Which solvable potential comes closest to the Cornell potential for bottom–charm mesons?

In the continuum in three dimensions, H = −0.4∇² + V(r), in GeV and GeV⁻¹, for a reduced mass of 1.25, with V(r) = −0.6/r + 0.2r. With n radial nodes, bound the levels (n = 0, ℓ = 3), (n = 1, ℓ = 2), (n = 0, ℓ = 4) and (n = 3, ℓ = 0) by pointwise comparison with solvable potentials. Errors, in brackets, are relative to the kinetic energy.

Bounds are rounded outwards (lower ones down, upper ones up). Errors and the gap come from the printed numbers.

Let U be V plus the centrifugal term. If U − W ≥ c everywhere, min–max puts each level above c plus W's level, and U − W ≤ c puts it below. Each c is proved in interval arithmetic, for rounded parameters. Only some of the forms tried are listed. On each side the last is the best, leaving aside any that barely improves on a simpler one. Errors are measured from the middle of the node count's interval.

For n = 0, ℓ = 3, U = −0.6/r + 0.2r + 4.8/r², and a validated node count gives 1.11594 < E < 1.11595, with a kinetic energy near 0.480.
- The Coulomb form, W = 0.4[s(s − 1)/r² − b/r], has the level 0.4[−b²/(2n + 2s)²]. With s = 4 and b = 8.59: W = 4.8/r² − 3.436/r and U − W ≥ 1.5062, tightest at r ≈ 3.8. Adding 0.4[−(8.59/8)²] ≈ −0.4612 gives E ≥ 1.045 (15%).
- The Pöschl–Teller form, W = 0.4[α²s(s − 1)/sinh²(αr) − α²b(b + 1) sech²(αr)], has the level 0.4[−α²(b − s − 2n)²] if b > s + 2n. With α = 0.14, s = 3.56 and b = 15.1: W = 0.071450624/sinh²(0.14r) − 1.9059824 sech²(0.14r) and U − W ≥ 2.15676, tightest at r ≈ 2.8. Adding 0.4[−(0.14·11.54)²] ≈ −1.04407 gives E ≥ 1.1126 (0.70%).
- From below, the search found no gain from moving s away from 4 in the Coulomb form.
- The oscillator form, W = 0.4[s(s − 1)/r² + b²r²], has the level 0.4[b(4n + 2s + 1)]. With s = 4 and b = 0.268: W = 4.8/r² + 0.0287296r² and U − W ≤ 0.1908, tightest at r ≈ 4.1. Adding 0.4[0.268·9] ≈ 0.9648 gives E ≤ 1.156 (8.3%).
- The trigonometric Rosen–Morse form, W = 0.4[s(s − 1)α²/sin²(αr) − bα cot(αr)], has the level 0.4[−b²/(2n + 2s)² + α²(n + s)²] inside a wall at π/α. With α = 0.25, s = 4.85 and b = 8.43: W = 0.4668125/sin²(0.25r) − 0.843 cot(0.25r) and U − W ≤ 0.83402, tightest at r ≈ 2.8 and 4.9. Adding 0.4[1.2125² − (8.43/9.7)²] ≈ 0.28595 gives E ≤ 1.1200 (0.84%).
- From above, the search found no gain from moving s away from 4 in the oscillator form.
The gap is 1.5%. This is how far the two best curves lie from U:
r | 2.1 | 2.9 | 3.9 | 5.1 | 6.3
probability inside r | 2% | 15% | 49% | 85% | 98%
Pöschl–Teller, below | 0.01303 | 0.00004 | 0.00197 | 0.00091 | 0.00976
trigonometric Rosen–Morse, above | 0.01412 | 0.00019 | 0.00213 | 0.00039 | 0.01869

For n = 1, ℓ = 2, U = −0.6/r + 0.2r + 2.4/r², and a validated node count gives 1.2555 < E < 1.2556, with a kinetic energy near 0.531.
- Coulomb, with s = 3 and b = 8.59: W = 2.4/r² − 3.436/r and U − W ≥ 1.5062, tightest at r ≈ 3.8. Adding 0.4[−(8.59/8)²] ≈ −0.4612 gives E ≥ 1.045 (40%).
- Pöschl–Teller, with α = 0.15, s = 2.59 and b = 14.2: W = 0.0370629/sinh²(0.15r) − 1.94256 sech²(0.15r) and U − W ≥ 2.0764, tightest at r ≈ 5.7. Adding 0.4[−(0.15·9.61)²] ≈ −0.8312 gives E ≥ 1.245 (2.0%).
- Oscillator, with s = 3 and b = 0.245: W = 2.4/r² + 0.02401r² and U − W ≤ 0.282, tightest at r ≈ 4.7. Adding 0.4[0.245·11] ≈ 1.0780 gives E ≤ 1.360 (20%).
- Trigonometric Rosen–Morse, with α = 0.26, s = 3.82 and b = 7.51: W = 0.291285696/sin²(0.26r) − 0.78104 cot(0.26r) and U − W ≤ 0.8846, tightest at r ≈ 2.0 and 5.7. Adding 0.4[1.2532² − (7.51/9.64)²] ≈ 0.38544 gives E ≤ 1.271 (2.9%).

For n = 0, ℓ = 4, U = −0.6/r + 0.2r + 8/r², and a validated node count gives 1.32645 < E < 1.32646, with a kinetic energy near 0.533.
- Coulomb, with s = 5 and b = 11.2: W = 8/r² − 4.48/r and U − W ≥ 1.7618, tightest at r ≈ 4.4. Adding 0.4[−(11.2/10)²] ≈ −0.5018 gives E ≥ 1.260 (12%).
- Pöschl–Teller, with α = 0.12, s = 4.53 and b = 18.9: W = 0.092107584/sinh²(0.12r) − 2.1663936 sech²(0.12r) and U − W ≥ 2.51382, tightest at r ≈ 5.6. Adding 0.4[−(0.12·14.37)²] ≈ −1.189422 gives E ≥ 1.3243 (0.40%).
- Oscillator, with s = 5 and b = 0.244: W = 8/r² + 0.0238144r² and U − W ≤ 0.2864, tightest at r ≈ 4.8. Adding 0.4[0.244·11] ≈ 1.0736 gives E ≤ 1.360 (6.3%).
- Trigonometric Rosen–Morse, with α = 0.21, s = 6.2 and b = 11.8: W = 0.5687136/sin²(0.21r) − 0.9912 cot(0.21r) and U − W ≤ 1.01355, tightest at r ≈ 3.5 and 5.7. Adding 0.4[1.302² − (11.8/12.4)²] ≈ 0.315855 gives E ≤ 1.3295 (0.57%).

For n = 3, ℓ = 0, U = −0.6/r + 0.2r, and a validated node count gives 1.5083 < E < 1.5084, with a kinetic energy near 0.642.
- Pöschl–Teller, with α = 0.24, s = 0.61 and b = 9.94: W = −0.005481216/sinh²(0.24r) − 2.505452544 sech²(0.24r) and U − W ≥ 1.6057, tightest at r ≈ 0.31 and 6.0. Adding 0.4[−(0.24·3.33)²] ≈ −0.2555 gives E ≥ 1.350 (25%).
- Oscillator, with s = 1 and b = 0.215: W = 0.01849r² and U − W ≤ 0.4347, tightest at r ≈ 5.9. Adding 0.4[0.215·15] ≈ 1.2900 gives E ≤ 1.725 (34%).
- Trigonometric Rosen–Morse, with α = 0.3, s = 1.64 and b = 4.5: W = 0.0377856/sin²(0.3r) − 0.54 cot(0.3r) and U − W ≤ 0.9507, tightest at r ≈ 0.75 and 6.7. Adding 0.4[1.392² − (4.5/9.28)²] ≈ 0.6810 gives E ≤ 1.632 (19%).

By these comparisons, the step from (n = 0, ℓ = 3) up to (n = 1, ℓ = 2) is between 0.125 and 0.159, which proves their order.